Thermal correlation of the spin-½ transverse-field Ising ferromagnet on the comb at T = 4

The infinite comb has sites A and B in each cell (x). With a bare letter meaning cell 0, the bonds of type 1 are the translates of A–A(1); those of type 2 are the translates of A–B. Each site has Pauli matrices X, Y, Z, and H is the sum of −XᵢXⱼ over bonds of type 1, −(1/2) XᵢXⱼ over bonds of type 2 and −2 Zᵢ over sites. Bound ⟨X₁X₂⟩, where spin 1 is on A and spin 2 is on A(1), in any equilibrium state at temperature T = 4 that has all of H's symmetries.

Bounds are rounded outwards (lower ones down, upper ones up), unless marked "about". Gaps come from the printed numbers.

In equilibrium no local operator a can lower the free energy, which gives the energy–entropy balance ⟨a†[H,a]⟩/T ≥ ⟨a†a⟩ ln(⟨a†a⟩/⟨aa†⟩). The right side is convex, and so at least its tangent (1 + t)⟨a†a⟩ − c⟨aa†⟩ whenever c ≥ eᵗ.

Number the nearby sites 3 = A(−1), 4 = B, 5 = A(2), 6 = B(1). Then [H, X₁] = −4iY₁ and [H, Z₁] = 2iY₁X₂ + 2iY₁X₃ + iY₁X₄, and so on. Symmetry, with complex conjugation, reduces the averages needed below to m₁ = ⟨X₁X₂⟩, m₂ = ⟨Y₁Y₂⟩, m₃ = ⟨X₁X₄⟩, m₄ = ⟨Z₁X₂X₃⟩, m₅ = ⟨Z₁X₂X₄⟩, m₆ = ⟨Z₁⟩, m₇ = ⟨Z₁Z₂⟩, m₈ = ⟨X₂X₃⟩, m₉ = ⟨X₂X₄⟩, m₁₀ = ⟨X₁X₂Z₃⟩ and m₁₁ = ⟨X₁Z₂X₄⟩. Each inequality is scaled to whole numbers.

For a lower bound:
a = Z₂ − X₁X₂ − Y₁Y₂ + Z₁ has ⟨a†a⟩ = 4, ⟨aa†⟩ = 4 and ⟨a†[H,a]⟩ = 12m₁ − 4m₂ + 4m₃ + 8m₄ + 4m₅, and with t = 0, c = 1 gives 3m₁ − m₂ + m₃ + 2m₄ + m₅ ≥ 0.
a = Z₂ − X₁X₂ − Y₁Y₂ + Z₁Z₂ has ⟨a†a⟩ = 4 + 2m₁ + 2m₂ + 2m₆ − 2m₇, ⟨aa†⟩ = 4 + 2m₁ + 2m₂ + 2m₆ − 2m₇ and ⟨a†[H,a]⟩ = 12m₁ + 5m₃ + 4m₄ + 2m₅ + 8m₈ + 4m₉ + 4m₁₀ + 2m₁₁, and with t = 0, c = 1 gives 12m₁ + 5m₃ + 4m₄ + 2m₅ + 8m₈ + 4m₉ + 4m₁₀ + 2m₁₁ ≥ 0.
a = Z₂ − iX₁Y₂ + iY₁X₂ − Z₁ has ⟨a†a⟩ = 4 − 4m₁ − 4m₂ − 4m₇, ⟨aa†⟩ = 4 + 4m₁ + 4m₂ − 4m₇ and ⟨a†[H,a]⟩ = −8 + 16m₁ + 8m₂ + 4m₃ + 8m₇ − 8m₈ − 4m₉, and with t = 1/8, c = 17/15 gives −59 + 391m₁ + 331m₂ + 30m₃ + 59m₇ − 60m₈ − 30m₉ ≥ 0.
a = X₁X₂ + iX₁Y₂ + iY₁X₂ − Y₁Y₂ has ⟨a†a⟩ = 4 − 8m₆ + 4m₇, ⟨aa†⟩ = 4 + 8m₆ + 4m₇ and ⟨a†[H,a]⟩ = −32 + 12m₁ − 4m₂ + 4m₃ + 64m₆ − 32m₇ − 8m₁₀ − 4m₁₁, and with t = −2, c = 1/7 gives −24 + 21m₁ − 7m₂ + 7m₃ + 64m₆ − 24m₇ − 14m₁₀ − 7m₁₁ ≥ 0.
Stationarity, ⟨[H, X₁Y₂]⟩ = 0, gives 4m₁ − 4m₂ − 2m₄ − m₅ − 2m₆ = 0.
Added with weights 102, 15, 2, 4, 132, these make −214 + 1880m₁ + 4m₂ + 265m₃ − 8m₆ + 22m₇ + 4m₁₀ + 2m₁₁ ≥ 0. As no m exceeds 1 in size, m₁ ≥ −91/1880, about −0.048.

For an upper bound:
a = Z₂ + X₁X₂ + Z₁ has ⟨a†a⟩ = 3 + 2m₇, ⟨aa†⟩ = 3 + 2m₇ and ⟨a†[H,a]⟩ = 4m₂ + 2m₃ − 4m₄ − 2m₅ + 4m₆, and with t = 0, c = 1 gives 2m₂ + m₃ − 2m₄ − m₅ + 2m₆ ≥ 0.
a = X₁X₂ + Y₁Y₂ + Z₁Z₂ has ⟨a†a⟩ = 3 − 2m₁ − 2m₂ − 2m₇, ⟨aa†⟩ = 3 − 2m₁ − 2m₂ − 2m₇ and ⟨a†[H,a]⟩ = 8m₁ + 4m₃ − 8m₈ − 4m₉, and with t = 0, c = 1 gives 2m₁ + m₃ − 2m₈ − m₉ ≥ 0.
a = Z₂ + iX₁Y₂ − iY₁X₂ − Z₁ has ⟨a†a⟩ = 4 + 4m₁ + 4m₂ − 4m₇, ⟨aa†⟩ = 4 − 4m₁ − 4m₂ − 4m₇ and ⟨a†[H,a]⟩ = 8 + 16m₁ + 8m₂ + 4m₃ − 8m₇ + 8m₈ + 4m₉, and with t = 3/2, c = 9/2 gives 10 − 24m₁ − 26m₂ + m₃ − 10m₇ + 2m₈ + m₉ ≥ 0.
a = X₂ − iY₂ − iY₁ − Z₁X₂ has ⟨a†a⟩ = 4 + 2m₁ + 2m₂ − 2m₇, ⟨aa†⟩ = 4 − 2m₁ + 2m₂ − 4m₆ + 2m₇ and ⟨a†[H,a]⟩ = 12 + 16m₁ + 8m₂ + 3m₃ − 2m₄ − m₅ + 6m₆ − 12m₇ + 4m₈ + 2m₉, and with t = 3/2, c = 9/2 gives 44 − 40m₁ + 24m₂ + 3m₃ − 2m₄ − m₅ − 66m₆ + 44m₇ + 4m₈ + 2m₉ ≥ 0.
Stationarity, ⟨[H, X₁Y₂]⟩ = 0, gives −4m₁ + 4m₂ + 2m₄ + m₅ + 2m₆ = 0.
Added with weights 47, 20, 14, 3, 50, these make 272 − 616m₁ + 2m₂ + 90m₃ − 4m₆ − 8m₇ ≥ 0. As no m exceeds 1 in size, m₁ ≤ 47/77, about 0.610.

Imposing this for every a on k connected sites, at 12 equally spaced t up to ±1.375, with stationarity and positive density matrices on k + 1 sites, is a semidefinite program. Gaps are relative to a 14-site cluster's uncertified 0.21.
k | shapes of k sites | unknown averages | m₁ ≥ | m₁ ≤ | gap | time
1 | 2 | 8 | −0.228 | 0.970 | 570% | 0.1 s
2 | 2 | 26 | 0.114 | 0.345 | 110% | 0.2 s
3 | 2 | 134 | 0.170 | 0.268 | 47% | 2 s

At k = 3, the range is [−0.743, 0.743] without the balance inequalities, [0.168, 0.444] with only the negative t, [0.135, 0.271] with only the positive t, and [0.164, 0.278] with four t up to ±1.125. Leaving out stationarity gives [0.142, 0.301]. At other temperatures, with the t spaced to suit, it is [0.058, 0.066] at T = 16, [0.106, 0.135] at T = 8, [0.207, 0.412] at T = 2 and [0.208, 0.438] at T = 1.